The order of 2 forms of Cl₂Ge, by two-sided energy bounds

A. GeCl₂ lies in the yz plane, with z pointing from Ge along the bisector of its two equal bonds. It has Ge–Cl = 2.21 Å and ∠ClGeCl = 101°. Its state is the lowest ¹A₁ in C₂v, from 13a₁² 9b₂² 14a₁² 5b₁² 3a₂² 10b₂² 15a₁².
B. GeCl₂ lies in the yz plane, with z pointing from Ge along the bisector of its two equal bonds. It has Ge–Cl = 2.20 Å and ∠ClGeCl = 119°. Its state is the lowest ³B₁ in C₂v, from 13a₁² 9b₂² 14a₁² 5b₁² 3a₂² 10b₂² 15a₁¹ 6b₁¹.

At each geometry Ĥ is the Coulomb Hamiltonian of 14 electrons (52 more are frozen) in 10 orbitals: the highest occupied orbitals of restricted Hartree–Fock in cc-pVTZ, and the virtual combinations that complete the STO-3G space by largest overlap. Its rounded integrals define a finite-basis problem, not the continuum one. Bound the energy differences, in mEh, from k Lanczos steps on each Hartree–Fock (HF) determinant. Bounds are rounded outwards. Widths are taken from the printed bounds; other table entries, intermediate steps and diagnostics use unrounded values.

As exceptions, Ritz differences, bounds on differences and percentages based on them come from bounds that are already rounded. The percentage after “at least” is rounded down.

Count each spectrum from its own HF energy (−2994.537 Eh for A), so that the first Lanczos element is a₁ = 0. Later diagonal elements are a_k, and off-diagonal ones b_k. β is the second level rounded down, proved by an untimed Cholesky factorization of the whole matrix with its lowest state lifted. Percentages are the largest uncertified weights of excitations.
form | HF energy | states | second level | β | largest part of b₁² | b₁ | a₂ | b₂
A | 0 | 1294 | 82% 5b₁ → 6b₁ | 243 | 7.2% 13a₁² → 16a₁² | 190.82 | 1080.98 | 480.66
B | 75.89353 | 1748 | 83% 14a₁ → 15a₁ | 138 | 11% 13a₁² → 16a₁² | 156.34 | 1090.67 | 426.02

The lowest Ritz value U is an upper bound, and Temple's U − σ²/(β − U) a lower one. Lehmann's, the best from the same moments, is the lowest level after adding the diagonal element that makes β an eigenvalue. Take k = 2. For A, U = 1080.98/2 − √(1080.98²/4 + 190.82²) ≈ −32.70, with the residual σ = 480.66×32.70/√(190.82² + 32.70²) = 81.19, so Temple gives −32.70 − 81.19²/275.70 ≈ −57. Lehmann's extra element is 243 + 480.66²/(1080.98 − 243 + 190.82²/243) = 476.9, which gives −52.3. For B, U = 1090.67/2 − √(1090.67²/4 + 156.34²) ≈ −21.97, with the residual σ = 426.02×21.97/√(156.34² + 21.97²) = 59.28, so Temple gives −21.97 − 59.28²/159.97 ≈ −44.0. Lehmann's extra element is 138 + 426.02²/(1090.67 − 138 + 156.34²/138) = 298.6, which gives −41.0.

To enclose the difference between B and A (uncertified, 88.87), start from that of the HF energies, add a bound on the first one's correlation energy, and subtract the opposite bound on the second's. The correlation energies shown use Lehmann's bound:
k | ms | correlation, A | correlation, B | Ritz difference (no bound) | Temple | Lehmann | width/difference
1 | 3 | [−149.9, 0] | [−177.2, 0] | 75.9 | [−101.4, 225.8] | [−101.4, 225.8] | 3.7
2 | 7 | [−52.3, −32.6] | [−41.0, −21.9] | 86.6 | [64.4, 110.6] | [67.4, 106.3] | 0.44
3 | 8 | [−42.0, −36.4] | [−29.2, −24.1] | 88.19 | [80.8, 96.6] | [83.0, 93.8] | 0.12
4 | 10 | [−39.7, −37.6] | [−26.8, −24.8] | 88.69 | [85.3, 92.6] | [86.6, 90.8] | 0.047
6 | 14 | [−38.61, −38.20] | [−25.60, −25.27] | 88.82 | [88.17, 89.80] | [88.49, 89.24] | 0.0084
8 | 18 | [−38.421, −38.358] | [−25.456, −25.374] | 88.88 | [88.655, 89.058] | [88.795, 88.941] | 0.0016

Against the uncertified −38.40 and −25.42, the printed upper bounds at k = 4 are off by 0.8 and 0.62, which cancel to 0.18 in their difference. In the enclosure they add, along with Lehmann's 1.3 and 1.38, to 4.1 before its own rounding. The first row to prove that B lies above A is k = 2. Correlation within this space raises the difference by at least 16%.

form | largest weights (uncertified) | correlation, k = 8 | above A | kJ/mol | CCSD(T), kJ/mol
A | 95% RHF | [−38.421, −38.358] | 0 | 0 | 0
B | 97% ROHF | [−25.456, −25.374] | [88.795, 88.941] | [233.13, 233.52] | 251.4

No other symmetry of the same spin in this space falls below these bounds. The last column, uncertified, correlates the valence electrons in all of cc-pVTZ. It puts B 7.7% above the middle of its interval, an effect of the small space that the bounds do not cover.